Barta's bound for the Heisenberg model on an 8-site fragment of the body-centred cubic lattice

For 8 spins 1/2, H = Σ Sᵢ·Sⱼ over 11 bonds: 1–3, 1–4, 2–5, 2–6, 3–5, 3–7, 4–5, 4–6, 4–7, 5–8, 6–8. Bound the lowest energy E with total Sᶻ = 0, and the step from E to the lowest energy with Sᶻ = 1.

Bounds are rounded outwards (lower ones down, upper ones up) unless marked “about”. Errors and the step's range come from the printed bounds.

Rotating the sublattice {1,5,6,7} by π about z (Marshall) makes every exchange element −1/2, so E ≥ min Hψ/ψ for any ψ > 0 on the 70 configurations with 4 spins down. By Lieb–Mattis the ground state has spin (4 − 4)/2 = 0, so E is its energy. If a counts antiparallel bonds, ψ = 1 has Hψ/ψ = 2.75 − a. As a is at most 11 and averages 11×2×4×4/(8×7) = 44/7, −8.25 ≤ E ≤ −3.535.

Take ψ = tᵃ with t = 1.3. Exchanging an antiparallel bond's spins adds −½t^(the change in a) to the diagonal energy. The worst configuration at each a:
a | configurations | down spins of the worst | Hψ/ψ
11 | 2 | {1,5,6,7} | −2.75 − ½(4t⁻³ + 4t⁻⁴ + 2t⁻⁵ + t⁻⁶) ≥ −4.734
8 | 10 | {3,4,5,6} | −1.25 − ½(4 + 4t⁻¹) ≥ −4.789
7 | 16 | {2,3,4,5} | −0.75 − ½(t⁴ + t + 3t⁻¹ + 2t⁻²) ≥ −4.574
6 | 20 | {1,2,4,5} | −0.25 − ½(2t² + 4t) ≥ −4.540
5 | 20 | {1,4,6,7} | 0.25 − ½(t⁶ + 4t) ≥ −4.764
3 | 2 | {1,3,4,7} | 1.25 − ½(2t³ + t²) ≥ −1.792
So E ≥ −4.789. Raising t worsens the row a = 5, and lowering it a = 8. Numerically, those values of a hold 6.5% and 28% of the true state's weight.

For comparison, H is the sum of the stars of 2, 3 and 4 bonds around {1,5,6,7}, with the minima −(2 + 2)/4, −(3 + 2)/4 and −(4 + 2)/4, so E ≥ −2×1 − 1.25 − 1.5 = −4.75.

The eigenvector certifies −4.42970 ≤ E ≤ −4.42969. Barta's and Rayleigh's bounds, each optimized, with parameters counted after symmetry and errors relative to that upper end:
  tᵃ (1 parameter): −4.787 (8.1%) and −4.326 (2.3%)
  a factor per bond (4 parameters): −4.651 (5.0%) and −4.378 (1.2%)
  + pairs at distance 2 (7 parameters): −4.535 (2.4%) and −4.4236 (0.14%)
  + all pairs (7 parameters): −4.535 (2.4%) and −4.4236 (0.14%)
Rayleigh's best t is about 1.380, and at its unrounded value Barta's bound is about −6.0.

With 3 spins down, such functions give [−3.935, −3.865]. So by them alone the singlet–triplet gap lies between −3.935 + 4.4236 = 0.4886 and −3.865 + 4.535 = 0.67. That sector's eigenvector certifies [−3.86837, −3.86836], and the two eigenvectors narrow the difference to [0.56132, 0.56134].